An exciton in a dielectric quantum well

Both carriers lie in the midplane of a slab of width L = 1, with 3/2 times its surroundings' permittivity, so v = 1/r + 2Σ 0.2ⁿ/√(r² + n²) over n ≥ 1. In excitonic units the relative motion in the continuum plane has H = −½∇² + V, with V = −v. Enclose E, the lowest level with angular momentum m = 1.

Bounds are rounded outwards (lower ones down, upper ones up), and coefficients so as to lower each tangent and raise the parabola. Gaps and percentages come from the printed numbers.

On radial functions, with measure r dr, H = −½(d²/dr² + (1/r)d/dr) + 0.5/r² + V. Near 0, v ≈ 1/r + 0.4463, and far out v ≈ 1.5/r − 0.46875/r³. Since V ≥ −1.5/r, the Coulomb level with no nodes, n = 3/2, gives E ≥ −1.5²/(2·1.5²) = −1/2. V is convex in 1/r, so it lies above its tangent at r = 1.7, −0.0741 − 1.281/r. Hence E ≥ −0.0741 − 1.281²/(2·1.5²) ≥ −0.4388. V is concave in r², so it lies below the parabola −0.741 + 0.02847r² that touches at r = 2.9. Its frequency is ω = √0.05694, so E ≤ −0.741 + 2ω ≤ −0.263.

The positive function ψ = r (r + 0.9)^(0.225) exp(−(11/12)r) has
  Hψ/ψ = V − 121/288 + 1/r + 0.58125/(r + 0.9) + 0.0871875/(r + 0.9)².
Interval arithmetic shows that this exceeds −0.424 everywhere, so by Barta's theorem E does too.
Some values, each from the unrounded v:
r | r·v | V | tangent | parabola | Hψ/ψ
0.07 | 1.03 | −14.7 | −18.4 | −0.741 | −0.174
0.2 | 1.09 | −5.44 | −6.48 | −0.740 | −0.258
0.6 | 1.23 | −2.05 | −2.21 | −0.731 | −0.381
1 | 1.32 | −1.32 | −1.36 | −0.713 | −0.415
2 | 1.42 | −0.712 | −0.715 | −0.627 | −0.422
4 | 1.48 | −0.369 | −0.394 | −0.285 | −0.417
6 | 1.49 | −0.248 | −0.288 | 0.284 | −0.415
10 | 1.50 | −0.150 | −0.202 | 2.11 | −0.416

Temple's E ≥ ⟨H⟩ − variance/(ρ − ⟨H⟩) needs a floor ρ under all but one level of m = 1. The tangent at r = 4.3, with n = 5/2, gives −0.009 − 1.44²/(2·2.5²) ≥ −0.1749. That is used as ρ. The trial φ = r (1 + (13/30)r)exp(−1.1r) has Hφ = r (23/150 − (1573/6000)r)exp(−1.1r) + (V + 1/r)φ, so ⟨H⟩ ≈ 0.378747 − 0.795395 = −0.416648, the first term being kinetic, with variance 2.91e-4. Subtracting 2.91e-4/0.242 gives E ≥ −0.4179.

Lehmann's and Ritz's bounds from r (1 + (α − 2/3)r)exp(−αr), with a geometric sequence of α chosen afresh in each row. The moments (uncertified) are Ritz's, and the variance is that of the mixture with the highest Temple bound. Gaps are relative to the binding at the best upper bound.
functions | first α | ratio | ⟨r⟩ | ⟨v⟩ | variance | lower | upper | gap/binding | seconds, given the α
1 | 1.1 | – | 2.24 | 0.795 | 2.9e-4 | −0.4179 | −0.4166 | 0.0031 | 0.01
2 | 0.88 | 1.3 | 2.36 | 0.766 | 5.9e-6 | −0.417533 | −0.417508 | 6.0e-5 | 0.01
3 | 1 | 1.5 | 2.35 | 0.766 | 3.1e-6 | −0.4175162 | −0.4175087 | 1.8e-5 | 0.01
5 | 0.9 | 1.3 | 2.36 | 0.766 | 3.0e-7 | −0.41751138 | −0.41751106 | 7.7e-7 | 0.02

So −0.41751138 ≤ E ≤ −0.41751106. Half of the variance comes from r < 3.7 with one function, and from r < 7.0 with 5. Relative to the binding energy, the earlier lower bounds fall short of the best upper one by 20% (Coulomb), 5.1% (tangent) and 1.6% (Barta).

Some low levels:
m, level | tangent | parabola | lower | upper
0, 1 | −2.436 | −0.833 | −2.39910 | −2.39909
1, 1 | −0.4388 | −0.263 | −0.41752 | −0.41751
0, 2 | −0.4388 | −0.1229 | −0.38769 | −0.38768
2, 1 | −0.1749 | −0.1229 | −0.17204 | −0.17203
1, 2 | −0.1749 | −0.0698 | −0.16282 | −0.16281
0, 3 | −0.1749 | −0.0447 | −0.15468 | −0.15467
So 2p lies at least 0.0298 below 2s, with which 1/r makes it degenerate. The first two s levels' upper bounds give binding energies in the ratio 6.2, against 9 for 1/r.